# A lower bound for every wave function made of electron pairs in fixed orbitals: one C=C bond and one C–C π bond of the molecule C=C=C=C(C)O

The molecule C₅H₆O (SMILES C=C=C=C(C)O, with its heavy atoms numbered from the left). Its heavy atoms lie in the xy plane. Bond lengths in Å: C2–C3 1.26; C3–C4 1.32. We keep 6 electrons in 6 localized RHF/6-31G* orbitals, and freeze the other 38. Filled in the mean field: 1 = σ(C3–C4), 2 = π(C2–C3), 3 = πz(C3–C4). Empty: 4 = πz*(C3–C4), 5 = π*(C2–C3), 6 = σ*(C3–C4). Only h_pp and the Coulomb and exchange integrals are kept, as no others matter below.

H = Σ h_pq E_pq + ½ Σ (pq|rs) (E_pq E_rs − δ_qr E_ps), where E_pq = a†_p↑ a_q↑ + a†_p↓ a_q↓. It is defined by these rounded integrals, in units of 10 millihartree, with h_pq = h_qp and (pq|rs) = (qp|rs) = (rs|pq). Any others are zero.
h11 = −342, h22 = −236, h33 = −256, h44 = −213, h55 = −200, h66 = −205
(11|11) = 77, (11|22) = 39, (11|33) = 52, (11|44) = 51, (11|55) = 41, (11|66) = 71, (22|22) = 47, (22|33) = 37, (22|44) = 34, (22|55) = 48, (22|66) = 39, (33|33) = 45, (33|44) = 45, (33|55) = 37, (33|66) = 51, (44|44) = 49, (44|55) = 34, (44|66) = 53, (55|55) = 52, (55|66) = 41, (66|66) = 71
(12|12) = 2, (13|13) = 7, (14|14) = 3, (15|15) = 3, (16|16) = 15, (23|23) = 1, (24|24) = 1, (25|25) = 13, (26|26) = 1, (34|34) = 12, (35|35) = 1, (36|36) = 3, (45|45) = 1, (46|46) = 4, (56|56) = 2

Proved bounds are rounded outwards, the gaps between them come from the printed numbers, and a number after “at most” is rounded up. Means, estimates and other approximate numbers below are rounded one at a time, so a list of them can miss its exact total in the last digit, and one that shows as zero may just be small.

Let E be the lowest energy of 6 electrons among states in which each of these orbitals is either empty or doubly occupied (seniority zero). They include perfect pairing, the antisymmetrized geminal power and pair coupled cluster in these orbitals, so a lower bound on E limits the expectation value of H in any of those wave functions.

## Pairs as hard-core bosons

Let b_p = a_p↓ a_p↑ and N_p = b_p†b_p, which is 0 or 1. The b of different orbitals commute, and b_p b_p† = 1 − N_p. On these states
H = Σ_p (2 h_pp + (pp|pp)) N_p + Σ_{p<q} (4 (pp|qq) − 2 K_pq) N_p N_q + Σ_{p<q} K_pq (b_p†b_q + b_q†b_p),
with K_pq = (pq|pq). Count departures from the mean-field state Φ by x_i = 1 − N_i for its filled orbitals and x_a = N_a for its empty ones. Then the first two sums are
D = −1007 + 261 x1 + 127 x2 + 127 x3 + 111 x4 + 122 x5 + 267 x6 + 152 x1x2 + 194 x1x3 − 198 x1x4 − 158 x1x5 − 254 x1x6 + 146 x2x3 − 134 x2x4 − 166 x2x5 − 154 x2x6 − 156 x3x4 − 146 x3x5 − 198 x3x6 + 134 x4x5 + 204 x4x6 + 160 x5x6

## A trial state

Moving a pair from i to a raises D by some Δ. If that were the only excitation, it would have the amplitude −t, with t = K/(Δ/2 + √(Δ²/4 + K²)), and would lower the energy by K t. These are the main ones.

| i → a | K | Δ | t | K t |
| --- | --- | --- | --- | --- |
| 1 → 4 | 3 | 174 | 0.017 | 0.05 |
| 1 → 5 | 3 | 225 | 0.013 | 0.04 |
| 1 → 6 | 15 | 274 | 0.0546 | 0.82 |
| 2 → 4 | 1 | 104 | 0.010 | 0.01 |
| 2 → 5 | 13 | 83 | 0.153 | 1.99 |
| 2 → 6 | 1 | 240 | 0.004 | 0.00 |
| 3 → 4 | 12 | 82 | 0.143 | 1.72 |
| 3 → 5 | 1 | 103 | 0.010 | 0.01 |
| 3 → 6 | 3 | 196 | 0.015 | 0.05 |

Tuning the amplitudes numerically for the lowest energy gives
ψ = exp(−0.01 b4†b1 − 0.01 b5†b1 − 0.05 b6†b1 − 0.01 b4†b2 − 0.15 b5†b2 − 0.14 b4†b3 − 0.01 b5†b3 − 0.01 b6†b3) Φ.
Summing exactly over its 19 configurations gives ⟨x⟩ ≈ (0.003, 0.022, 0.019, 0.019, 0.022, 0.003). D has the mean −1002.835 and the hops −8.758, both rounded up, so E ≤ −1011.59.

## A nearly linear bound on D

The squares will need a positive multiple of each x, so first get rid of most of D's products. They are large, but they are nearly those of the square of the total charge. With y_i = −x_i and y_a = x_a, the sum Σ y is zero, so we may subtract (Σ λ_p y_p)(Σ y). That takes λ_p + λ_q from the coefficient of each y_p y_q, and λ_p from that of x_p, as x² = x. If every y_p y_q had the same coefficient, taking each λ to be half of it would remove them all. In general we tune the λ numerically for the best final bound, together with the bounds on the products that remain. That tuning allows the square of any combination of the b, or of the b†, and not only the simpler squares in the next section. Tuning the λ, with general squares and nothing rounded, reaches a lower bound of about −1011.70 (computed, not proved). With
λ = (102, 54, 92, 80, 54, 106),
D = −1007 + 159 x1 + 73 x2 + 35 x3 + 31 x4 + 68 x5 + 161 x6 − 4 x1x2 − 16 x1x4 − 2 x1x5 − 46 x1x6 − 58 x2x5 + 6 x2x6 + 16 x3x4 + 18 x4x6
Keep each positive product k_ia x_i x_a whose filled and empty orbitals are joined by a hop, and drop the other positive products. Bound each negative one by its own x, using x_p (1 − x_q) ≥ 0:
−4 x1x2 ≥ −4 x1, −16 x1x4 ≥ −16 x1, −2 x1x5 ≥ −2 x1, −46 x1x6 ≥ −46 x6, −58 x2x5 ≥ −38 x2 − 20 x5
That leaves
D ≥ −1007 + 137 x1 + 35 x2 + 35 x3 + 31 x4 + 48 x5 + 115 x6 + 6 x2x6 + 16 x3x4

## Squares that vanish to first order

To first order in its amplitudes, a state like ψ is annihilated by B_i = b_i† + Σ_a t_ia b_a† and by B_a = b_a + Σ_i t_ia b_i. Subtract Σ z_p B_p†B_p from H. Subtract the square of b_i†b_a + t_ia too, with the weight k_ia, which uses up a kept product and costs k_ia t_ia². That removes the hop between i and a exactly if t_ia = K_ia/(z_i + z_a + k_ia). The squares of the B also contain z_p x_p + r_p (1 − x_p), where r_p = Σ_q z_q t_pq², which we round up, and the r are what lowers the bound. A hop c between two filled or two empty orbitals becomes a square when |c| (x_p + x_q) is added, so that is taken from the x too. The z should be as large as all this allows. Subtracting μ Σ y trades the filled orbitals' coefficients against the empty ones'. The numerically tuned value μ = 0 leaves room for
z = (128.8, 33.5, 28.2, 27.2, 46.2, 109.9)
B1 = b1† + (3/156) b4† + (3/175) b5† + (15/238.7) b6†
B2 = b2† + (1/60.7) b4† + (13/79.7) b5† + (1/149.4) b6†
B3 = b3† + (12/71.4) b4† + (1/74.4) b5† + (3/138.1) b6†
B4 = b4 + (3/156) b1 + (1/60.7) b2 + (12/71.4) b3
B5 = b5 + (3/175) b1 + (13/79.7) b2 + (1/74.4) b3
B6 = b6 + (15/238.7) b1 + (1/149.4) b2 + (3/138.1) b3

The squares' cross terms also change the hops between two filled or two empty orbitals, to c = K_pq − Σ_s z_s t_ps t_qs. The table below adds up their unrounded sizes for each orbital, and rounds up. The c are about
1.82 for 1–2, 6.75 for 1–3, 0.81 for 2–3, 0.80 for 4–5, 3.74 for 4–6, 1.82 for 5–6

| orbital | coefficient of x, with μ | z | r | sizes of its leftover hops | what is left |
| --- | --- | --- | --- | --- | --- |
| 1 | 137 | 128.8 | 0.458 | 8.57 | 0.088 |
| 2 | 35 | 33.5 | 1.242 | 2.63 | 0.112 |
| 3 | 35 | 28.2 | 0.829 | 7.56 | 0.069 |
| 4 | 31 | 27.2 | 0.854 | 4.55 | 0.104 |
| 5 | 48 | 46.2 | 0.935 | 2.63 | 0.105 |
| 6 | 115 | 109.9 | 0.524 | 5.56 | 0.064 |

No leftover is negative. The terms k t² add up to at most 0.453. Hence E ≥ −1007 − 0.458 − 1.242 − 0.829 − 0.854 − 0.935 − 0.524 − 0.453 = −1012.295.

The lower bound is at most 0.71 below the upper bound. Evaluating each nonnegative part in ψ shows where that slack lies.

| part | slack |
| --- | --- |
| the squares for the filled orbitals | 0.07 |
| the squares for the empty orbitals | 0.08 |
| the squares for the leftover hops | 0.45 |
| the squares of the b_i†b_a + t | 0.02 |
| the products that were dropped or bounded | 0.07 |
| the leftover terms in x, and rounding | 0.01 |
| rounding of the total and of the rows above | 0.01 |

## Putting the other hops to work

A hop K between two filled or two empty orbitals was paid for by the plain square of b_p + b_q or its adjoint, which doesn't vanish on ψ. Use the square of B_p + B_q instead. It pays for part of the main hops as well, and should win back up to about K Σ_s (t_ps + t_qs)².

| hop | K | estimated gain |
| --- | --- | --- |
| 1–2 | 2 | 0.08 |
| 1–3 | 7 | 0.30 |
| 2–3 | 1 | 0.07 |
| 4–5 | 1 | 0.07 |
| 4–6 | 4 | 0.17 |
| 5–6 | 2 | 0.07 |

Do this for 1–2, 1–3, 2–3, 4–5, 4–6 and 5–6. So subtract Σ Z_pq B_p†B_q, where the matrix Z has z on its diagonal and these K off it, and is positive definite. The amplitudes must now solve Σ_j Z_ij t_ja + Σ_b t_ib Z_ba + k_ia t_ia = K_ia, and r_p = Σ t_pq Z_qs t_sp. With μ = −2, take
z = (135, 33.8, 33.3, 33.3, 50.5, 117)
B1 = b1† + 0.0103 b4† + 0.0136 b5† + 0.0589 b6†
B2 = b2† + 0.01 b4† + 0.1536 b5† + 0.0033 b6†
B3 = b3† + 0.1436 b4† + 0.0069 b5† + 0.0133 b6†
B4 = b4 + 0.0103 b1 + 0.01 b2 + 0.1436 b3
B5 = b5 + 0.0136 b1 + 0.1536 b2 + 0.0069 b3
B6 = b6 + 0.0589 b1 + 0.0033 b2 + 0.0133 b3

The squares' cross terms also change the hops between two filled or two empty orbitals, to c = K_pq − Z_pq − Σ t_ps Z_su t_uq. The table below adds up their unrounded sizes for each orbital, and rounds up. The c are about
−0.15 for 1–2, −0.18 for 1–3, −0.14 for 2–3, −0.14 for 4–5, −0.21 for 4–6, −0.15 for 5–6

| orbital | coefficient of x, with μ | z | r | sizes of its leftover hops | what is left |
| --- | --- | --- | --- | --- | --- |
| 1 | 135 | 135 | 0.428 | 0.34 | 0.088 |
| 2 | 33 | 33.8 | 1.202 | 0.29 | 0.112 |
| 3 | 33 | 33.3 | 0.728 | 0.32 | 0.108 |
| 4 | 33 | 33.3 | 0.729 | 0.36 | 0.069 |
| 5 | 50 | 50.5 | 0.836 | 0.3 | 0.036 |
| 6 | 117 | 117 | 0.487 | 0.37 | 0.117 |

No leftover is negative. Rounding the amplitudes leaves hops between filled and empty orbitals whose sizes add up to at most 0.042. The terms k t² add up to at most 0.331. Hence E ≥ −1007 − 0.428 − 1.202 − 0.728 − 0.729 − 0.836 − 0.487 − 0.042 − 0.331 = −1011.783.

The lower bound is at most 0.20 below the upper bound. Evaluating each nonnegative part in ψ shows where that slack lies.

| part | slack |
| --- | --- |
| the squares for the filled orbitals | 0.02 |
| the squares for the empty orbitals | 0.02 |
| the squares for the leftover hops | 0.02 |
| the squares of the b_i†b_a + t | 0.01 |
| the products that were dropped or bounded | 0.07 |
| the leftover terms in x, and rounding | 0.06 |

## Testing a natural-orbital functional

Piris's functional PNOF7 prescribes the means of x_p x_q and b_p†b_q directly, without a wave function. Pair the orbitals as 1–6, 2–5 and 3–4, and let φ_p = √(⟨x_p⟩(1 − ⟨x_p⟩)). The two orbitals of a pair are excited together, with ⟨b_i†b_a⟩ = −φ_i. Orbitals of different pairs are excited independently, and yet have ⟨b_p†b_q⟩ = −φ_p φ_q. With ⟨x⟩ = 0.005, 0.027 and 0.026 for the pairs, which is near its minimum, and 0 for any other orbital, its energy is about −1012.18. That is below the bound, so no paired state has these means, and some part of the proof must be negative for them.

| part | value for PNOF7 |
| --- | --- |
| the squares for the filled orbitals | −0.37 |
| the squares for the empty orbitals | −0.28 |
| the squares for the leftover hops | 0.07 |
| the squares of the b_i†b_a + t | 0.02 |
| the products that were dropped or bounded | 0.11 |
| the leftover terms in x, and rounding | 0.06 |
| rounding of the total and of the rows above | −0.01 |

## Result

So, rounding outwards, −1011.79 ≤ E ≤ −1011.59 is proved for this Hamiltonian. The window is 0.20 wide (about 2.0 millihartree), against the 4.59 by which the upper bound lies below the mean-field determinant. Diagonalizing in floating point gives E ≈ −1011.60, which isn't part of the proof.

# The same method for one C=C bond and one C–C π bond of the molecule C=C=C=C(C)O with its C3–C4 bond stretched to 1.70 Å

The molecule C₅H₆O (SMILES C=C=C=C(C)O, with its heavy atoms numbered from the left), with its C3–C4 bond stretched from 1.32 to 1.70 Å. Its heavy atoms lie in the xy plane. Bond lengths in Å: C2–C3 1.26. We keep 6 electrons in 6 localized RHF/6-31G* orbitals, and freeze the other 38. Filled in the mean field: 1 = σ(C3–C4), 2 = π(C2–C3), 3 = πz(C3–C4). Empty: 4 = πz*(C3–C4), 5 = π*(C2–C3), 6 = σ*(C3–C4). Only h_pp and the Coulomb and exchange integrals are kept, as no others matter below.

H = Σ h_pq E_pq + ½ Σ (pq|rs) (E_pq E_rs − δ_qr E_ps), where E_pq = a†_p↑ a_q↑ + a†_p↓ a_q↓. It is defined by these rounded integrals, in units of 10 millihartree, with h_pq = h_qp and (pq|rs) = (qp|rs) = (rs|pq). Any others are zero.
h11 = −288, h22 = −225, h33 = −229, h44 = −192, h55 = −190, h66 = −218
(11|11) = 64, (11|22) = 35, (11|33) = 44, (11|44) = 44, (11|55) = 37, (11|66) = 62, (22|22) = 47, (22|33) = 36, (22|44) = 29, (22|55) = 48, (22|66) = 35, (33|33) = 40, (33|44) = 38, (33|55) = 36, (33|66) = 44, (44|44) = 44, (44|55) = 30, (44|66) = 47, (55|55) = 52, (55|66) = 37, (66|66) = 64
(12|12) = 2, (13|13) = 5, (14|14) = 2, (15|15) = 3, (16|16) = 16, (23|23) = 1, (24|24) = 1, (25|25) = 13, (26|26) = 1, (34|34) = 11, (35|35) = 1, (36|36) = 3, (45|45) = 1, (46|46) = 4, (56|56) = 2

Let E be the lowest energy of 6 electrons among states in which each of these orbitals is either empty or doubly occupied (seniority zero).

## Pairs as hard-core bosons

On these states
H = Σ_p (2 h_pp + (pp|pp)) N_p + Σ_{p<q} (4 (pp|qq) − 2 K_pq) N_p N_q + Σ_{p<q} K_pq (b_p†b_q + b_q†b_p),
with K_pq = (pq|pq). Count departures from the mean-field state Φ by x_i = 1 − N_i for its filled orbitals and x_a = N_a for its empty ones. Then the first two sums are
D = −889 + 210 x1 + 125 x2 + 110 x3 + 76 x4 + 122 x5 + 152 x6 + 136 x1x2 + 166 x1x3 − 172 x1x4 − 142 x1x5 − 216 x1x6 + 142 x2x3 − 114 x2x4 − 166 x2x5 − 138 x2x6 − 130 x3x4 − 142 x3x5 − 170 x3x6 + 118 x4x5 + 180 x4x6 + 144 x5x6

## A trial state

| i → a | K | Δ | t | K t |
| --- | --- | --- | --- | --- |
| 1 → 4 | 2 | 114 | 0.018 | 0.04 |
| 1 → 5 | 3 | 190 | 0.016 | 0.05 |
| 1 → 6 | 16 | 146 | 0.108 | 1.73 |
| 2 → 4 | 1 | 87 | 0.011 | 0.01 |
| 2 → 5 | 13 | 81 | 0.157 | 2.04 |
| 2 → 6 | 1 | 139 | 0.007 | 0.01 |
| 3 → 4 | 11 | 56 | 0.189 | 2.08 |
| 3 → 5 | 1 | 90 | 0.011 | 0.01 |
| 3 → 6 | 3 | 92 | 0.033 | 0.10 |

Tuning the amplitudes numerically for the lowest energy gives
ψ = exp(−0.01 b4†b1 − 0.01 b5†b1 − 0.11 b6†b1 − 0.01 b4†b2 − 0.16 b5†b2 − 0.19 b4†b3 − 0.01 b5†b3 − 0.02 b6†b3) Φ.
Summing exactly over its 19 configurations gives ⟨x⟩ ≈ (0.012, 0.025, 0.035, 0.035, 0.025, 0.012). D has the mean −883.195 and the hops −11.715, both rounded up, so E ≤ −894.91.

## A nearly linear bound on D

With y_i = −x_i and y_a = x_a, the sum Σ y is zero, so we may subtract (Σ λ_p y_p)(Σ y). Tuning the λ, with general squares and nothing rounded, reaches a lower bound of about −895.42 (computed, not proved). With
λ = (84, 52, 84, 62, 58, 86),
D = −889 + 126 x1 + 73 x2 + 26 x3 + 14 x4 + 64 x5 + 66 x6 − 2 x1x3 − 26 x1x4 − 46 x1x6 + 6 x2x3 − 56 x2x5 + 16 x3x4 − 2 x4x5 + 32 x4x6
Keep each positive product k_ia x_i x_a whose filled and empty orbitals are joined by a hop, and drop the other positive products. Bound each negative one by its own x, using x_p (1 − x_q) ≥ 0:
−2 x1x3 ≥ −2 x1, −26 x1x4 ≥ −26 x1, −46 x1x6 ≥ −32 x1 − 14 x6, −56 x2x5 ≥ −56 x2, −2 x4x5 ≥ −2 x5
That leaves
D ≥ −889 + 66 x1 + 17 x2 + 26 x3 + 14 x4 + 62 x5 + 52 x6 + 16 x3x4

## Squares that vanish to first order

Subtract Σ z_p B_p†B_p from H. Subtract the square of b_i†b_a + t_ia too, with the weight k_ia, which uses up a kept product and costs k_ia t_ia². That removes the hop between i and a exactly if t_ia = K_ia/(z_i + z_a + k_ia). The numerically tuned value μ = −3 leaves room for
z = (57.9, 13.4, 18.4, 13.6, 62.8, 50.9)
B1 = b1† + (2/71.5) b4† + (3/120.7) b5† + (16/108.8) b6†
B2 = b2† + (1/27) b4† + (13/76.2) b5† + (1/64.3) b6†
B3 = b3† + (11/48) b4† + (1/81.2) b5† + (3/69.3) b6†
B4 = b4 + (2/71.5) b1 + (1/27) b2 + (11/48) b3
B5 = b5 + (3/120.7) b1 + (13/76.2) b2 + (1/81.2) b3
B6 = b6 + (16/108.8) b1 + (1/64.3) b2 + (3/69.3) b3

The squares' cross terms also change the hops between two filled or two empty orbitals, to c = K_pq − Σ_s z_s t_ps t_qs. The table below adds up their unrounded sizes for each orbital, and rounds up. The c are about
1.60 for 1–2, 4.57 for 1–3, 0.72 for 2–3, 0.82 for 4–5, 3.57 for 4–6, 1.74 for 5–6

| orbital | coefficient of x, with μ | z | r | sizes of its leftover hops | what is left |
| --- | --- | --- | --- | --- | --- |
| 1 | 63 | 57.9 | 1.151 | 6.18 | 0.071 |
| 2 | 14 | 13.4 | 1.859 | 2.33 | 0.129 |
| 3 | 23 | 18.4 | 0.82 | 5.29 | 0.13 |
| 4 | 17 | 13.6 | 1.031 | 4.4 | 0.031 |
| 5 | 65 | 62.8 | 0.429 | 2.57 | 0.059 |
| 6 | 55 | 50.9 | 1.29 | 5.32 | 0.07 |

No leftover is negative. The terms k t² add up to at most 0.841. Hence E ≥ −889 − 1.151 − 1.859 − 0.82 − 1.031 − 0.429 − 1.29 − 0.841 = −896.421.

The lower bound is at most 1.52 below the upper bound.

| part | slack |
| --- | --- |
| the squares for the filled orbitals | 0.17 |
| the squares for the empty orbitals | 0.17 |
| the squares for the leftover hops | 0.69 |
| the squares of the b_i†b_a + t | 0.05 |
| the products that were dropped or bounded | 0.41 |
| the leftover terms in x, and rounding | 0.02 |
| rounding of the total and of the rows above | 0.01 |

## Putting the other hops to work

A hop K between two filled or two empty orbitals was paid for by the plain square of b_p + b_q or its adjoint, which doesn't vanish on ψ. Use the square of B_p + B_q instead.

| hop | K | estimated gain |
| --- | --- | --- |
| 1–2 | 2 | 0.14 |
| 1–3 | 5 | 0.52 |
| 2–3 | 1 | 0.11 |
| 4–5 | 1 | 0.10 |
| 4–6 | 4 | 0.43 |
| 5–6 | 2 | 0.13 |

Do this for 1–2, 1–3, 2–3, 4–5, 4–6 and 5–6. So subtract Σ Z_pq B_p†B_q, where the matrix Z has z on its diagonal and these K off it, and is positive definite. The amplitudes must now solve Σ_j Z_ij t_ja + Σ_b t_ib Z_ba + k_ia t_ia = K_ia, and r_p = Σ t_pq Z_qs t_sp. With μ = −2, take
z = (64.4, 16.2, 24.1, 16.4, 64, 54.6)
B1 = b1† + 0.0056 b4† + 0.0185 b5† + 0.1331 b6†
B2 = b2† + 0.0189 b4† + 0.1612 b5† + 0.0045 b6†
B3 = b3† + 0.1924 b4† + 0.0058 b5† + 0.0197 b6†
B4 = b4 + 0.0056 b1 + 0.0189 b2 + 0.1924 b3
B5 = b5 + 0.0185 b1 + 0.1612 b2 + 0.0058 b3
B6 = b6 + 0.1331 b1 + 0.0045 b2 + 0.0197 b3

The squares' cross terms also change the hops between two filled or two empty orbitals, to c = K_pq − Z_pq − Σ t_ps Z_su t_uq. The table below adds up their unrounded sizes for each orbital, and rounds up. The c are about
−0.28 for 1–2, −0.28 for 1–3, −0.17 for 2–3, −0.13 for 4–5, −0.28 for 4–6, −0.23 for 5–6

| orbital | coefficient of x, with μ | z | r | sizes of its leftover hops | what is left |
| --- | --- | --- | --- | --- | --- |
| 1 | 64 | 64.4 | 1.006 | 0.56 | 0.046 |
| 2 | 15 | 16.2 | 1.68 | 0.45 | 0.03 |
| 3 | 24 | 24.1 | 0.664 | 0.45 | 0.114 |
| 4 | 16 | 16.4 | 0.919 | 0.42 | 0.099 |
| 5 | 64 | 64 | 0.459 | 0.36 | 0.099 |
| 6 | 54 | 54.6 | 1.18 | 0.51 | 0.07 |

No leftover is negative. Rounding the amplitudes leaves hops between filled and empty orbitals whose sizes add up to at most 0.023. The terms k t² add up to at most 0.593. Hence E ≥ −889 − 1.006 − 1.68 − 0.664 − 0.919 − 0.459 − 1.18 − 0.023 − 0.593 = −895.524.

The lower bound is at most 0.62 below the upper bound.

| part | slack |
| --- | --- |
| the squares for the filled orbitals | 0.04 |
| the squares for the empty orbitals | 0.04 |
| the squares for the leftover hops | 0.05 |
| the squares of the b_i†b_a + t | 0.02 |
| the products that were dropped or bounded | 0.41 |
| the leftover terms in x, and rounding | 0.04 |
| rounding of the total and of the rows above | 0.02 |

## Testing a natural-orbital functional

Piris's functional PNOF7 prescribes the means of x_p x_q and b_p†b_q directly, without a wave function. Pair the orbitals as 1–6, 2–5 and 3–4, and let φ_p = √(⟨x_p⟩(1 − ⟨x_p⟩)). With ⟨x⟩ = 0.018, 0.031 and 0.05 for the pairs, which is near its minimum, and 0 for any other orbital, its energy is about −896.09. That is below the bound, so no paired state has these means, and some part of the proof must be negative for them.

| part | value for PNOF7 |
| --- | --- |
| the squares for the filled orbitals | −0.72 |
| the squares for the empty orbitals | −0.68 |
| the squares for the leftover hops | 0.16 |
| the squares of the b_i†b_a + t | 0.05 |
| the products that were dropped or bounded | 0.58 |
| the leftover terms in x, and rounding | 0.05 |
| rounding of the total and of the rows above | −0.01 |

## Result

So, rounding outwards, −895.53 ≤ E ≤ −894.91 is proved for this Hamiltonian. The window is 0.62 wide (about 6.2 millihartree), against the 5.91 by which the upper bound lies below the mean-field determinant. Diagonalizing in floating point gives E ≈ −894.92, which isn't part of the proof.

# The same method for 6 electrons in 6 orbitals of the molecule C=C=C=C(C)O with its C3–C4 bond stretched to 2.00 Å

The molecule C₅H₆O (SMILES C=C=C=C(C)O, with its heavy atoms numbered from the left), with its C3–C4 bond stretched from 1.32 to 2.00 Å. Its heavy atoms lie in the xy plane. Bond lengths in Å: C2–C3 1.26. We keep 6 electrons in 6 localized RHF/6-31G* orbitals, and freeze the other 38. Filled in the mean field: 1 = σ(C3–C4), 2 = π(C2–C3), 3 = πz(C2–C3–C4). Empty: 4 = πz*(C3–C4), 5 = π*(C2–C3), 6 = σ*(C3–C4). Only h_pp and the Coulomb and exchange integrals are kept, as no others matter below.

H = Σ h_pq E_pq + ½ Σ (pq|rs) (E_pq E_rs − δ_qr E_ps), where E_pq = a†_p↑ a_q↑ + a†_p↓ a_q↓. It is defined by these rounded integrals, in units of 10 millihartree, with h_pq = h_qp and (pq|rs) = (qp|rs) = (rs|pq). Any others are zero.
h11 = −257, h22 = −221, h33 = −217, h44 = −177, h55 = −185, h66 = −213
(11|11) = 56, (11|22) = 33, (11|33) = 39, (11|44) = 40, (11|55) = 34, (11|66) = 55, (22|22) = 47, (22|33) = 36, (22|44) = 27, (22|55) = 48, (22|66) = 33, (33|33) = 39, (33|44) = 35, (33|55) = 37, (33|66) = 40, (44|44) = 42, (44|55) = 27, (44|66) = 43, (55|55) = 52, (55|66) = 35, (66|66) = 58
(12|12) = 2, (13|13) = 4, (14|14) = 2, (15|15) = 2, (16|16) = 16, (23|23) = 1, (25|25) = 14, (26|26) = 1, (34|34) = 11, (35|35) = 1, (36|36) = 2, (46|46) = 3, (56|56) = 2

Let E be the lowest energy of 6 electrons among states in which each of these orbitals is either empty or doubly occupied (seniority zero).

## Pairs as hard-core bosons

On these states
H = Σ_p (2 h_pp + (pp|pp)) N_p + Σ_{p<q} (4 (pp|qq) − 2 K_pq) N_p N_q + Σ_{p<q} K_pq (b_p†b_q + b_q†b_p),
with K_pq = (pq|pq). Count departures from the mean-field state Φ by x_i = 1 − N_i for its filled orbitals and x_a = N_a for its empty ones. Then the first two sums are
D = −830 + 182 x1 + 125 x2 + 105 x3 + 70 x4 + 124 x5 + 106 x6 + 128 x1x2 + 148 x1x3 − 156 x1x4 − 132 x1x5 − 188 x1x6 + 142 x2x3 − 108 x2x4 − 164 x2x5 − 130 x2x6 − 118 x3x4 − 146 x3x5 − 156 x3x6 + 108 x4x5 + 166 x4x6 + 136 x5x6

## A trial state

| i → a | K | Δ | t | K t |
| --- | --- | --- | --- | --- |
| 1 → 4 | 2 | 96 | 0.021 | 0.04 |
| 1 → 5 | 2 | 174 | 0.011 | 0.02 |
| 1 → 6 | 16 | 100 | 0.156 | 2.50 |
| 2 → 5 | 14 | 85 | 0.1605 | 2.25 |
| 2 → 6 | 1 | 101 | 0.010 | 0.01 |
| 3 → 4 | 11 | 57 | 0.186 | 2.05 |
| 3 → 5 | 1 | 83 | 0.012 | 0.01 |
| 3 → 6 | 2 | 55 | 0.036 | 0.07 |

Tuning the amplitudes numerically for the lowest energy gives
ψ = exp(−0.01 b4†b1 − 0.01 b5†b1 − 0.15 b6†b1 − 0.16 b5†b2 − 0.19 b4†b3 − 0.01 b5†b3 − 0.01 b6†b3) Φ.
Summing exactly over its 16 configurations gives ⟨x⟩ ≈ (0.022, 0.025, 0.035, 0.035, 0.025, 0.022). D has the mean −823.654 and the hops −13.168, both rounded up, so E ≤ −836.82.

## A nearly linear bound on D

With y_i = −x_i and y_a = x_a, the sum Σ y is zero, so we may subtract (Σ λ_p y_p)(Σ y). Tuning the λ, with general squares and nothing rounded, reaches a lower bound of about −838.29 (computed, not proved). With
λ = (77, 51, 75, 57, 55, 81),
D = −830 + 105 x1 + 74 x2 + 30 x3 + 13 x4 + 69 x5 + 25 x6 − 4 x1x3 − 22 x1x4 − 30 x1x6 + 16 x2x3 − 58 x2x5 + 2 x2x6 + 14 x3x4 − 16 x3x5 − 4 x4x5 + 28 x4x6
Keep each positive product k_ia x_i x_a whose filled and empty orbitals are joined by a hop, and drop the other positive products. Bound each negative one by its own x, using x_p (1 − x_q) ≥ 0:
−4 x1x3 ≥ −4 x1, −22 x1x4 ≥ −22 x1, −30 x1x6 ≥ −20 x1 − 10 x6, −58 x2x5 ≥ −47 x2 − 11 x5, −16 x3x5 ≥ −16 x5, −4 x4x5 ≥ −4 x5
That leaves
D ≥ −830 + 59 x1 + 27 x2 + 30 x3 + 13 x4 + 38 x5 + 15 x6 + 2 x2x6 + 14 x3x4

## Squares that vanish to first order

Subtract Σ z_p B_p†B_p from H. Subtract the square of b_i†b_a + t_ia too, with the weight k_ia, which uses up a kept product and costs k_ia t_ia². That removes the hop between i and a exactly if t_ia = K_ia/(z_i + z_a + k_ia). The numerically tuned value μ = −8 leaves room for
z = (46.9, 18.6, 18.4, 19.2, 45.1, 21.4)
B1 = b1† + (2/66.1) b4† + (2/92) b5† + (16/68.3) b6†
B2 = b2† + (14/63.7) b5† + (1/42) b6†
B3 = b3† + (11/51.6) b4† + (1/63.5) b5† + (2/39.8) b6†
B4 = b4 + (2/66.1) b1 + (11/51.6) b3
B5 = b5 + (2/92) b1 + (14/63.7) b2 + (1/63.5) b3
B6 = b6 + (16/68.3) b1 + (1/42) b2 + (2/39.8) b3

The squares' cross terms also change the hops between two filled or two empty orbitals, to c = K_pq − Σ_s z_s t_ps t_qs. The table below adds up their unrounded sizes for each orbital, and rounds up. The c are about
1.67 for 1–2, 3.61 for 1–3, 0.82 for 2–3, −0.09 for 4–5, 2.47 for 4–6, 1.65 for 5–6

| orbital | coefficient of x, with μ | z | r | sizes of its leftover hops | what is left |
| --- | --- | --- | --- | --- | --- |
| 1 | 51 | 46.9 | 1.214 | 5.28 | 0.034 |
| 2 | 19 | 18.6 | 2.191 | 2.49 | 0.101 |
| 3 | 22 | 18.4 | 0.938 | 4.43 | 0.108 |
| 4 | 21 | 19.2 | 0.88 | 2.57 | 0.11 |
| 5 | 46 | 45.1 | 0.926 | 1.75 | 0.076 |
| 6 | 23 | 21.4 | 2.631 | 4.12 | 0.111 |

No leftover is negative. The terms k t² add up to at most 0.638. Hence E ≥ −830 − 1.214 − 2.191 − 0.938 − 0.88 − 0.926 − 2.631 − 0.638 = −839.418.

The lower bound is at most 2.60 below the upper bound.

| part | slack |
| --- | --- |
| the squares for the filled orbitals | 0.47 |
| the squares for the empty orbitals | 0.38 |
| the squares for the leftover hops | 0.61 |
| the squares of the b_i†b_a + t | 0.03 |
| the products that were dropped or bounded | 1.08 |
| the leftover terms in x, and rounding | 0.02 |
| rounding of the total and of the rows above | 0.01 |

## Putting the other hops to work

A hop K between two filled or two empty orbitals was paid for by the plain square of b_p + b_q or its adjoint, which doesn't vanish on ψ. Use the square of B_p + B_q instead.

| hop | K | estimated gain |
| --- | --- | --- |
| 1–2 | 2 | 0.25 |
| 1–3 | 4 | 0.57 |
| 2–3 | 1 | 0.11 |
| 4–6 | 3 | 0.42 |
| 5–6 | 2 | 0.26 |

Do this for 1–2, 1–3, 2–3, 4–6 and 5–6. So subtract Σ Z_pq B_p†B_q, where the matrix Z has z on its diagonal and these K off it, and is positive definite. The amplitudes must now solve Σ_j Z_ij t_ja + Σ_b t_ib Z_ba + k_ia t_ia = K_ia, and r_p = Σ t_pq Z_qs t_sp. With μ = −8, take
z = (51.6, 20.6, 22.4, 21.4, 46.5, 24.6)
B1 = b1† + 0.0086 b4† + 0.0115 b5† + 0.2086 b6†
B2 = b2† − 0.0052 b4† + 0.208 b5† + 0.0036 b6†
B3 = b3† + 0.1892 b4† + 0.0105 b5† + 0.0122 b6†
B4 = b4 + 0.0086 b1 − 0.0052 b2 + 0.1892 b3
B5 = b5 + 0.0115 b1 + 0.208 b2 + 0.0105 b3
B6 = b6 + 0.2086 b1 + 0.0036 b2 + 0.0122 b3

The squares' cross terms also change the hops between two filled or two empty orbitals, to c = K_pq − Z_pq − Σ t_ps Z_su t_uq. The table below adds up their unrounded sizes for each orbital, and rounds up. The c are about
−0.21 for 1–2, −0.23 for 1–3, −0.09 for 2–3, −0.08 for 4–5, −0.30 for 4–6, −0.24 for 5–6

| orbital | coefficient of x, with μ | z | r | sizes of its leftover hops | what is left |
| --- | --- | --- | --- | --- | --- |
| 1 | 51 | 51.6 | 1.099 | 0.44 | 0.059 |
| 2 | 19 | 20.6 | 2.016 | 0.31 | 0.106 |
| 3 | 22 | 22.4 | 0.79 | 0.32 | 0.07 |
| 4 | 21 | 21.4 | 0.818 | 0.38 | 0.038 |
| 5 | 46 | 46.5 | 0.916 | 0.32 | 0.096 |
| 6 | 23 | 24.6 | 2.273 | 0.55 | 0.123 |

No leftover is negative. Rounding the amplitudes leaves hops between filled and empty orbitals whose sizes add up to at most 0.011. The terms k t² add up to at most 0.502. Hence E ≥ −830 − 1.099 − 2.016 − 0.79 − 0.818 − 0.916 − 2.273 − 0.011 − 0.502 = −838.425.

The lower bound is at most 1.61 below the upper bound.

| part | slack |
| --- | --- |
| the squares for the filled orbitals | 0.23 |
| the squares for the empty orbitals | 0.19 |
| the squares for the leftover hops | 0.06 |
| the squares of the b_i†b_a + t | 0.02 |
| the products that were dropped or bounded | 1.08 |
| the leftover terms in x, and rounding | 0.03 |

## Testing a natural-orbital functional

Piris's functional PNOF7 prescribes the means of x_p x_q and b_p†b_q directly, without a wave function. Pair the orbitals as 1–6, 2–5 and 3–4, and let φ_p = √(⟨x_p⟩(1 − ⟨x_p⟩)). With ⟨x⟩ = 0.034, 0.031 and 0.047 for the pairs, which is near its minimum, and 0 for any other orbital, its energy is about −838.03. That is above the proved bound, so this test doesn't rule these means out.

## Result

So, rounding outwards, −838.43 ≤ E ≤ −836.82 is proved for this Hamiltonian. The window is 1.61 wide (about 16 millihartree), against the 6.82 by which the upper bound lies below the mean-field determinant. Diagonalizing in floating point gives E ≈ −836.83, which isn't part of the proof.